Two atoms in a one-dimensional trap with a point barrier

Atoms A and B of masses 3 and 2 move on a continuous line, each in a harmonic trap with ħ = ω = 1, at whose centre sits a fixed point barrier C. Pairs repel by gδ(x − x′), with g(AB) = 5, g(AC) = 2 and g(BC) = 10. E is the lowest level of even parity.

Bounds are rounded outwards (lower ones down, upper ones up). Gaps come from the printed numbers.

In mass-scaled coordinates this is a plane oscillator, where a pair of reduced mass μ makes a δ line of strength γ = g√μ: 5√(6/5) = 5.4772 for AB, 2√3 = 3.4641 for AC and 10√2 = 14.142 for BC. Each ordering fills a wedge of angle φ, with cos²φ = (6/5) × 3/3² = 2/5 (50.768°) for BAC, cos²φ = (6/5) × 2/2² = 3/5 (39.232°) for ABC and φ = 90° for ACB. Free levels are 1, 3, 3, 3, 5, 5, 5, 5, …, and hard cores on all three pairs give 1 + 180°/90.000° in ACB, so 1 ≤ E ≤ 3.

In the free state with (0, 0) quanta along and across AB, √π V = 5.4772 + 3.4641 + 14.142 ≈ 23.083, so first order estimates 1 + 23.083/√π = 14.023, beyond even the hard-core value.

Weinstein weakens each line by letting it act on only n Hermite modes. With G their free resolvent, each negative eigenvalue of 1/γ + G(ε) is a level lifted above ε. Take ε = 2.37 and the mode exp(−x²/2), which leaves 1.87 for the motion across. On one line G = Γ(−0.685)/2Γ(−0.185) = 0.33439. Between lines √π G = Σⱼ C(2j, j) 4⁻ʲ cos²ʲφ/(2j + 1 − ε):
AB and AC: −1/1.37 + (1/5)/0.63 + (3/50)/2.63 + (1/50)/4.63 + (7/1000)/6.63 + …, so the whole series gives G = −0.21657
AB and BC: −1/1.37 + (3/10)/0.63 + (27/200)/2.63 + (27/400)/4.63 + (567/16000)/6.63 + …, so G = −0.10062
AC and BC: −1/1.37, so G = −0.41182.
On AB, AC and BC, 1/γ + G = [[0.18257 + 0.33439, −0.21657, −0.10062], [−0.21657, 0.28868 + 0.33439, −0.41182], [−0.10062, −0.41182, 0.07071 + 0.33439]], with eigenvalues −0.00080, 0.576 and 0.970. Of one free level under 2.37, none can stay, so E ≥ 2.37. At 2.42, [[0.573, −0.186, −0.062], [−0.186, 0.679, −0.397], [−0.062, −0.397, 0.461]] lifts zero of one, too few.

Rayleigh–Ritz with polynomials in each wedge's polar coordinates gives upper bounds. Gaps are relative to the shift from 1, about 1.80.
n | trial functions | lower | upper | gap | time
1 | hard cores | 2.37 | 3.00 | 35% | 90 ms
2 | 19 | 2.773 | 2.810 | 2.1% | 0.10 s
4 | 61 | 2.7984 | 2.8028 | 0.24% | 0.12 s
8 | 127 | 2.80182 | 2.80278 | 0.053% | 0.19 s
16 | 271 | 2.80252 | 2.80278 | 0.014% | 0.41 s
32 | 433 | 2.802699 | 2.802774 | 0.0042% | 1.2 s
So 2.802699 ≤ E ≤ 2.802774. Eight modes give 2.643 without AB (whose trial ⟨V⟩ is 0.009), 2.194 without AC (whose trial ⟨V⟩ is 0.144) and 2.209 without BC (whose trial ⟨V⟩ is 0.039).

The same methods enclose the other low levels of this symmetry.
level | free | bounds (lower at n = 8) | all cores hard
second | 3 | [4.004430, 4.004509] | 1 + 180°/50.768° ≈ 4.546 in BAC
third | 3 | [4.7549, 4.7581] | 3 + 180°/90.000° ≈ 5.000 in ACB
fourth | 3 | [4.78962, 4.78977] | 1 + 360°/90.000° ≈ 5.000 in ACB
fifth | 5 | [5.252928, 5.252933] | 1 + 180°/39.232° ≈ 5.588 in ABC
sixth | 5 | [5.93429, 5.93456] | 3 + 180°/50.768° ≈ 6.546 in BAC

Scaling all couplings:
g(AB), g(AC), g(BC) | lower at n = 16 | upper
0.5, 0.2, 1 | 1.83792 | 1.83807
2.5, 1, 5 | 2.61908 | 2.61942
10, 4, 20 | 2.89996 | 2.90017
50, 20, 100 | 2.97965 | 2.97981